Quantum bond vibrations in the dication of butalene, C₆H₄²⁺

In a Su–Schrieffer–Heeger model without Coulomb terms, 4 π electrons in all, each of spin ½, move on 6 carbon atoms, bonded along 1–2–3–4–5–6–1, 3–6. The one-electron matrix h has −t on each of the 7 bonds, and each t is the coordinate of its own untruncated oscillator, with the potential (t − 1)²/κ and the quantum ω. In units of an unstrained bond's hopping, κ = 0.8 and ω = 0.1. Enclose the ground energy E, counted from the free oscillators' zero-point energy.

Bounds are rounded outwards (lower ones down, upper ones up), and both terms of a bond's energy are rounded so as to lower it. The tables' gaps come from the printed numbers.

At t = 1, det(x + h) = (x − 1)(x + 1)(x² − 2x − 1)(x² + 2x − 1). The occupied Hückel levels are −2.414, −1.000, which give −6.828. A Lewis structure that doubles 1–6, 2–3, at t = 1.8, gives E ≤ −2·2.8 = −5.6.

At any geometry the electrons' energy is at least −tr|X| − 2μ, with X = h − μ, and tr|X| ≤ tr(A + XA⁻¹X)/2 for every matrix A > 0. That is quadratic in the t's, so H lies above a set of softened harmonic oscillators. For μ = 0 and a diagonal A, each atom adds −A/2. A bond gains −ct², with c the mean of 1/A on its two atoms, and its ground energy is −c/(1 − κc) + (ω/2)(√(1 − κc) − 1).
A = 2.3, as in McClelland's bound, gives E ≥ −6·1.15 − 7(0.6667 + 0.0097) = −11.6348. Better, take A = 2.2 on the four atoms with two bonds and 2.6 on the two atoms with three bonds:
two bonds of type 2–2: c = 5/11, 1 − κc = 7/11, energy −0.7143 − 0.0102
four bonds of type 2–3: c = 60/143, 1 − κc = 95/143, energy −0.6316 − 0.0093
one bond of type 3–3: c = 5/13, 1 − κc = 9/13, energy −0.5556 − 0.0084
So E ≥ −(4·2.2 + 2·2.6)/2 − 2·0.7245 − 4·0.6409 − 1·0.564 = −11.5766.

From above, relaxing the bonds to t = 1 + κp, with p the bond order, moves the levels to −3.31, −1.61, at an elastic cost of 1.513. From the unrounded levels, that determinant gives E ≤ −8.335, and mixing in states with one phonon and one electron–hole pair gives E ≤ −8.366 (10 ms). The unrounded levels' HOMO–LUMO gap goes from 0.586 to 1.289. The tables give upper minus lower bound relative to the upper bound's gain over Hückel, here 1.538. The choice A = |X|, with μ at the Fermi level, makes the inequality exact at one geometry. At the relaxed one its diagonal is 1.91, 1.91, 2.06, 1.91, 1.91, 2.06. The first two rows are worked above, and each later bound is a separate certificate with a full matrix A.
A | E ≥ | gap
a number | −11.6348 | 213%
by number of bonds | −11.5766 | 209%
|X| with every t ≈ 1.39 | no bound: the oscillators are unstable | undefined
|X| at the relaxed geometry | −8.487 | 7.9%
optimized (20 ms) | −8.479 | 7.3%

At the relaxed geometry the comparison potential touches the true one and is convex, so for classical nuclei that geometry is the global minimum (to 10⁻⁶ in energy). The optimized A leaves frequencies of 0.43, 0.44, 0.56, 0.61, 0.67, 0.68, 0.82 times ω. Against the determinant it loses 0.144, 3.0% of that in the potential's minimum and 97.0% in zero-point energy, while the phonon admixture gains 0.031. Uncertified:
bonds | Hückel p | relaxed t | mean t in the lower bound
1–2, 4–5 | 0.75 | 1.61 | 1.58
1–6, 2–3, 3–4, 5–6 | 0.35 | 1.28 | 1.29
3–6 | 0.50 | 1.37 | 1.36

one change | range of relaxed t | E ≥, relaxed A | E ≥, optimized A | E ≤ | gap
ω = 0.03 | as above | −8.381 | −8.379 | −8.344 | 2.3%
ω = 0.3 | as above | −8.790 | −8.742 | −8.419 | 20%
ω = 0.5 | as above | −9.092 | −8.984 | −8.463 | 32%
ω = 1 | as above | −9.849 | −9.524 | −8.550 | 57%
κ = 0.1 | 1.04 to 1.08 | −7.041 | −7.041 | −7.021 | 10%
κ = 0.2 | 1.07 to 1.15 | −7.251 | −7.250 | −7.214 | 9.3%
κ = 0.3 | 1.11 to 1.23 | −7.458 | −7.457 | −7.406 | 8.8%
κ = 1.2 | 1.42 to 1.93 | unstable | −9.296 | −9.133 | 7.1%
κ = 1.5 | 1.53 to 2.17 | unstable | −9.929 | −9.708 | 7.7%